Order of two Bloch levels at k = (1/2, 1/2, 1/2) in a body-centred tetragonal lattice with space group I4/mmm

A particle in the infinite continuum has H = −∇² + V, with

V = 0.4 C₁
C₁ = cos x cos z + cos y cos z

The coordinates are the phases bᵢ·r of the conventional cell's reciprocal basis, so ∇² = ∂x² + ∂y² + 0.75∂z², with energies in units of ħ²b₁²/2m. Reciprocal vectors G = (h, j, l) have integer entries with h + j + l even, and |G|² = h² + j² + 0.75l².

At Bloch vectors ±k, with k = (1/2, 1/2, 1/2), sector A is even under (x, y, z) → (−x, y, z) and (y, x, z), and odd under (x, −y, −z). Sector B is even under (−y, −x, z), and odd under (−x, y, z) and (−y, −x, −z). Bound their lowest levels, E_A and E_B, and Δ = E_B − E_A.

Bounds are rounded outwards (lower ones down, upper ones up). Percentages, and bounds on Δ for this V, come from the printed numbers.

Term by term, V ≥ v = −(0.4×2) = −0.8.

Sector A has symmetrized waves of kinetic energy 0.6875, 2.1875, 2.6875, …, of which six are needed.

function | kinetic energy t | mean square
f₁ = cos(x/2) cos(y/2) sin(z/2) | 0.6875 | 1/8
f₂ = cos(x/2) cos(y/2) sin(3z/2) | 2.1875 | 1/8
f₃ = cos(3x/2) cos(y/2) sin(z/2) + cos(x/2) cos(3y/2) sin(z/2) | 2.6875 | 1/4
f₄ = cos(3x/2) cos(y/2) sin(3z/2) + cos(x/2) cos(3y/2) sin(3z/2) | 4.1875 | 1/4
f₅ = cos(x/2) cos(y/2) sin(5z/2) | 5.1875 | 1/8
f₆ = cos(3x/2) cos(y/2) sin(5z/2) + cos(x/2) cos(3y/2) sin(5z/2) | 7.1875 | 1/4

C₁f₁ = −(1/2) f₁ + (1/2) f₂ − (1/4) f₃ + (1/4) f₄
Vf₁ = −0.2 f₁ + 0.2 f₂ − 0.1 f₃ + 0.1 f₄
C₁f₂ = (1/2) f₁ + (1/4) f₃ + (1/2) f₅ + (1/4) f₆
Vf₂ = 0.2 f₁ + 0.1 f₃ + 0.2 f₅ + 0.1 f₆

So f₁ has energy θ = 0.6875 − 0.2 = 0.4875, and squared couplings (after normalization) w₂ = 0.2² = 0.04, w₃ = 0.1²×2 = 0.02 and w₄ = 0.1²×2 = 0.02. Orthogonal to f₁ and f₂, H ≥ t + v ≥ 2.6875 − 0.8 = 1.8875. So E = 0.4403 is a lower bound if the Schur complement of H − E on f₁ and f₂ is nonnegative. Each other function lowers that by at most the product of its couplings over t + v − E, which leaves 1/8 × [[a, b], [b, c]], with
a = 0.0472 − 0.02/1.4472 − 0.02/2.9472 ≥ 0.02659
c = 1.7472 − 0.02/1.4472 − 0.04/3.9472 − 0.02/5.9472 ≥ 1.71988
|b| = |0.2 + 0.02/1.4472| ≤ 0.21382
As a > 0 and ac ≥ b², E_A ≥ 0.4403. From above, f₁ + u f₂ has energy (0.4875 + 0.4 u + 2.1875 u²)/(1 + u²), and u = −0.12 gives E_A ≤ 0.4644.

Sector B starts at t = 0.6875, 2.1875, 2.6875, …, of which six are needed.

function | t | mean square
g₁ = sin(x/2) sin(y/2) sin(z/2) | 0.6875 | 1/8
g₂ = sin(x/2) sin(y/2) sin(3z/2) | 2.1875 | 1/8
g₃ = sin(3x/2) sin(y/2) sin(z/2) + sin(x/2) sin(3y/2) sin(z/2) | 2.6875 | 1/4
g₄ = sin(3x/2) sin(y/2) sin(3z/2) + sin(x/2) sin(3y/2) sin(3z/2) | 4.1875 | 1/4
g₅ = sin(x/2) sin(y/2) sin(5z/2) | 5.1875 | 1/8
g₆ = sin(3x/2) sin(y/2) sin(5z/2) + sin(x/2) sin(3y/2) sin(5z/2) | 7.1875 | 1/4

C₁g₁ = (1/2) g₁ − (1/2) g₂ − (1/4) g₃ + (1/4) g₄
Vg₁ = 0.2 g₁ − 0.2 g₂ − 0.1 g₃ + 0.1 g₄
C₁g₂ = −(1/2) g₁ + (1/4) g₃ − (1/2) g₅ + (1/4) g₆
Vg₂ = −0.2 g₁ + 0.1 g₃ − 0.2 g₅ + 0.1 g₆

Here θ = 0.6875 + 0.2 = 0.8875, and w₂ = 0.2² = 0.04, w₃ = 0.1²×2 = 0.02 and w₄ = 0.1²×2 = 0.02. Keeping g₁ and g₂, with E = 0.8357 below 2.6875 − 0.8:
a = 0.0518 − 0.02/1.0518 − 0.02/2.5518 ≥ 0.02494
c = 1.3518 − 0.02/1.0518 − 0.04/3.5518 − 0.02/5.5518 ≥ 1.31792
|b| = |−0.2 + 0.02/1.0518| ≤ 0.18099
As a > 0 and ac ≥ b², E_B ≥ 0.8357. From above, g₁ + u g₂ has energy (0.8875 − 0.4 u + 2.1875 u²)/(1 + u²), and u = 0.15 gives E_B ≤ 0.8575.

So far 0.3713 ≤ Δ ≤ 0.4172, which already puts A lower. Now let P project on a sector's n functions of least kinetic energy, listed above or not. Ritz's upper bound ignores the rest. Schur's lower bound keeps the couplings to them, but lowers V to −0.8 among them. Aronszajn's lowers W = V + 0.8 ≥ 0 to WP(PWP)⁻¹PW, and also bounds the second level, which Temple's inequality needs.

sector | n | Ritz (upper) | Schur | Aronszajn | Temple | (upper − best lower)/splitting | time
A | 1 | 0.488 | 0.425 | 0.431 | 0.406 | 14% | 4 ms
A | 3 | 0.4528 | 0.4450 | 0.4452 | 0.4392 | 1.9% | 5 ms
A | 7 | 0.44665 | 0.44653 | 0.44653 | 0.44624 | 0.030% | 4 ms
A | 16 | 0.44654342 | 0.44654336 | 0.44654336 | 0.44654303 | 1.5×10⁻⁵% | 5 ms
B | 1 | 0.888 | 0.794 | 0.801 | 0.752 | 22% | 19 ms
B | 3 | 0.8501 | 0.8426 | 0.8427 | 0.8352 | 1.9% | 5 ms
B | 7 | 0.84440 | 0.84425 | 0.84425 | 0.84381 | 0.038% | 10 ms
B | 16 | 0.84427368 | 0.84427362 | 0.84427362 | 0.84427316 | 1.5×10⁻⁵% | 12 ms

Hence 0.39773020 ≤ Δ ≤ 0.39773032, and A is lower. Among all the levels at this k (uncertified), E_A is band 1 and E_B is band 4.

First-order perturbation theory gives Δ = 0.4. Second order gives 0.4875 − 0.04/1.5 − 0.02/2 − 0.02/3.5 ≈ 0.44512 for A, which is provably too low, by about 0.36% of |Δ|. For B it gives 0.8875 − 0.04/1.5 − 0.02/2 − 0.02/3.5 ≈ 0.84512, which is provably too high, by about 0.21% of |Δ|.

With λV in place of V, second order predicts Δ ≈ 0.4 λ.

λ | predicted | certified Δ
−1 | −0.400 | [−0.398, −0.397]
0.25 | 0.100 | [0.0999, 0.1000]
0.5 | 0.200 | [0.199, 0.200]
1 | 0.400 | [0.397, 0.398]
2 | 0.800 | [0.782, 0.783]
4 | 1.60 | [1.46, 1.47]